Is there a bond in the 5gπ state of NeH¹⁰⁺?

An electron in ℝ³ has H = −½Δ − 10/r_A − 1/r_B in atomic units, with A and B fixed R apart. In ξ = (r_A+r_B)/R and η = (r_B−r_A)/R, the level that becomes 5g in the united atom, 5gπ, has axial angular momentum m = 1, no node in ξ and 3 nodes in η. With its energy E(R), does W = E + 10/R have a well, or dip under its limit at infinite R?

Bounds are rounded outwards (lower ones down, upper ones up), with distances after "good to" rounded up. The percentage and the limit on t come from the printed numbers, and are rounded down.

2pπ, 3dπ, 4fπ and 5gπ never cross, so at large R they end at −25/2 (n = 2 on A), −50/9 (n = 3 on A), −25/8 (n = 4 on A) and −2 (n = 5 on A), 5gπ with parabolic numbers n₁ = 0, n₂ = 3. There W ≈ −2 + 9/R − 9/(4R²) − 15/(4R³) (uncertified), which repels at long range through the charges 1 and 9 of the fragments.

With E = −2p²/R², 2r_Ar_B(H−E) is the sum of X = −∂(ξ²−1)∂ + 1/(ξ²−1) + p²(ξ²−1) − 11Rξ on ξ > 1 and Y = −∂(1−η²)∂ + 1/(1−η²) + p²(1−η²) − 9Rη on |η| < 1. X's lowest eigenvalue α and Y's fourth β grow with p and cancel at the level, so 5gπ lies above a trial energy exactly when α + β > 0 there. On Laguerre and Legendre series, X and Y are diagonal plus a sum of squares. Dropping the squares beyond a cut gives exact floors under α and β, and zeroing the coefficients beyond it gives ceilings. At R = 5.3, cuts at N Laguerre and L Legendre terms give:
N | L | W ≥ | W ≤ | above −2?
2 | 5 | −4.62 | 0.20 | undecided
2 | 7 | −1.84 | −0.16 | yes
2 | 9 | −0.63 | −0.36 | yes
2 | 11 | −0.45 | −0.40 | yes
3 | 13 | −0.41 | −0.40 | yes

By the virial theorem the product RE falls as R grows, with slope −⟨−½Δ⟩. So a floor under E at R keeps W ≥ −2 inwards as far as (RE + 10)/(−2). From R = 40:
E(40) ≥ −2.03, so RW ≥ 40×(−2.03) + 10 = −71.2, good to 35.6.
E(35.6) ≥ −2.03, so RW ≥ 35.6×(−2.03) + 10 = −62.268, good to 31.2.
E(31.2) ≥ −2.04, so RW ≥ 31.2×(−2.04) + 10 = −53.648, good to 26.9.
E(26.9) ≥ −2.05, so RW ≥ 26.9×(−2.05) + 10 = −45.145, good to 22.6.
E(22.6) ≥ −2.05, so RW ≥ 22.6×(−2.05) + 10 = −36.33, good to 18.2.
E(18.2) ≥ −2.07, so RW ≥ 18.2×(−2.07) + 10 = −27.674, good to 13.9.
E(13.9) ≥ −2.09, so RW ≥ 13.9×(−2.09) + 10 = −19.051, good to 9.6.
E(9.6) ≥ −2.14, so RW ≥ 9.6×(−2.14) + 10 = −10.544, good to 5.3.
E(5.3) ≥ −2.3, so RW ≥ 5.3×(−2.3) + 10 = −2.19, good to 1.1.
E(1.1) ≥ −2.45, so RW ≥ 1.1×(−2.45) + 10 = 7.305, which isn't negative.
These 10 steps (0.1 s) prove W ≥ −2 for all R ≤ 40. They exclude neither a well above −2 nor one beyond 40. The 9/R alone would allow steps of 9/2 ≈ 4.5; the first is 4.4, and the shortest but the last 4.2.

At R = 5.3, E ≤ −2.292 lies at least 0.292 under −2, which is at least 15.4% of the repulsion 10/5.3. Multiplying both charges by t and dividing R by t multiplies E by t² and the repulsion by t³, so 5gπ would dip under its limit for t < 0.154.